Glauber dynamics of the Ising ferromagnet in a field on the Lieb lattice

Every site of the Lieb lattice (each corner site has 4 neighbours; each edge site has 2 neighbours) has a spin + or −. A configuration's weight has a factor 5/3 per bond with equal spins and 3 per +. At rate 1 each site is redrawn given the rest. Bound the generator's least nonzero decay rate Δ, for all large periodic systems whose sides are multiples of 6 cells.

All bounds and ranges are rounded outwards (lower limits down, upper ones up). The percentage width comes from the printed bounds.

Dobrushin's bound. A one-site difference between two coupled copies heals at rate 1. It spreads to a neighbour no faster than its influence, the total variation by which it changes that neighbour's law. So Δ ≥ 1 − Σ influence. Throughout, outside neighbours are treated as independent, even if shared or adjacent, which only adds cases. A site's law, as one neighbour (the partner) changes, with one row for each value of its odds:
other neighbours | odds +:− without the partner | P(+) if the partner is +, − | influence
corner site:
+++ | 125:9 | 625/652, 25/28 | 75/1141
++− | 5:1 | 25/28, 3/4 | 1/7
+−− | 9:5 | 3/4, 27/52 | 3/13
−−− | 81:125 | 27/52, 243/868 | 675/2821
edge site:
+ | 5:1 | 25/28, 3/4 | 1/7
− | 9:5 | 3/4, 27/52 | 3/13
With the largest influences rounded up, weighting corner and edge sites 7:5 multiplies each term by the neighbour's weight over the site's, and 1 − max((20/7)·3/13, (14/5)·0.2393) gives Δ ≥ 0.329.

Pairs. Minus the generator is a sum H of projectors hₓ = 1 − (conditional average over site x), which commute unless adjacent, so H² ≥ H + Σ{h,h′} over bonds. Also {h,h′} ≥ −c(th + h′/t) for any t > 0, with c the two sites' maximal correlation given the rest. The largest distinct values:
their odds without each other | joint weights | c²
125:9, 9:5 | [[1875,625], [81,75]] | 90000²/(2500·156·1956·700) = 0.0152
5:1, 5:1 | [[25,3], [3,1]] | 16²/(28·4·28·4) = 1/49
5:1, 9:5 | [[225,75], [27,25]] | 3600²/(300·52·252·100) = 3/91
9:5, 9:5 | [[81,27], [27,25]] | 1296²/(108·52·108·52) = 9/169
81:125, 5:1 | [[2025,243], [1875,625]] | 810000²/(2268·2500·3900·868) = 0.0342
81:125, 9:5 | [[729,243], [675,625]] | 291600²/(972·1300·1404·868) = 0.0552
So c ≤ 0.235. Then weighting corner and edge sites 7:5 multiplies each term by the neighbour's weight over the site's, and 1 − max((20/7)·0.235, (14/5)·0.235) gives Δ ≥ 23/70.

The coefficient of h may depend on the other sites, which h leaves alone. An exact check shows {h,h′} + ah + a′h′ ≥ 0 with these a, listed by the site's odds without its partner, for partner +, −:
corner site: 125:9 → 0.12, −0.04; 5:1 → 0.18, 0; 9:5 → 0.24, 0.06; 81:125 → 0.31, 0.12
edge site: 5:1 → 0.24, 0.09; 9:5 → 0.4, 0.24
Over its bonds, a site's a add up, for example, to 4·0.12 = 0.48 amid ++++ (corner); −0.04 + 3·0.18 = 0.5 amid +++− (corner); 2·0 + 2·0.24 = 0.48 amid ++−− (corner); 3·0.06 + 0.31 = 0.49 amid +−−− (corner); 2·0.24 = 0.48 amid ++ (edge); 0.09 + 0.4 = 0.49 amid +− (edge); 2·0.24 = 0.48 amid −− (edge). The largest possible sum is 0.5, so Δ ≥ 0.5.

Clusters. A semidefinite program shares the products in H² among the bonds and the connected sets of k sites, so that each set's Σb{h,h′} + Σah is ≥ 0 for every boundary. Then Δ ≥ 1 − Σa, summed over the sets that contain a site.
k | shapes | boundary cases | Δ ≥ (each a constant) | Δ ≥ (each a depends on the neighbours) | unknowns in the latter | seconds
2 | 1 | 8 | 0.335 | 0.524 | 12 | 0.01
3 | 2 | 27 | 0.394 | 0.583 | 40 | 0.05
4 | 2 | 40 | 0.416 | 0.608 | 60 | 0.2
5 | 4 | 88 | 0.489 | 0.633 | 110 | 3
Without the positive products of non-neighbours, k = 5 gives 0.543.

Upper bound. Δ ≤ ⟨H²⟩/⟨H⟩ for any test function. Take Σεₓuₓ, with u = 1, −1 on +, − and ε of one sign, of size 2:1 on corner and edge sites. With dₓ = hₓuₓ, the ratio is 1 + 2Σ_bonds Re(ε*ε′)⟨dd′⟩/Σ_sites |ε|²⟨d²⟩. Each average lies between its extremes over all boundary conditions of a surrounding patch:
patch | ⟨d²⟩ corner | ⟨d²⟩ edge | ⟨dd′⟩ | Δ ≤
6 sites (0.01 s) | 0.277 to 0.437 | 0.429 to 0.622 | −0.0839 to −0.041 | 0.781
10 sites (0.02 s) | 0.284 to 0.363 | 0.441 to 0.478 | −0.0618 to −0.0424 | 0.719
14 sites (0.03 s) | 0.286 to 0.339 | 0.442 to 0.465 | −0.0542 to −0.0431 | 0.699
20 sites (0.7 s) | 0.289 to 0.304 | 0.443 to 0.454 | −0.0483 to −0.0435 | 0.673
Per cell, the last is 1 + (−16·0.0435)/(4·0.304 + 2·0.454). So 0.633 ≤ Δ ≤ 0.673, a width of 5.9% of the upper bound.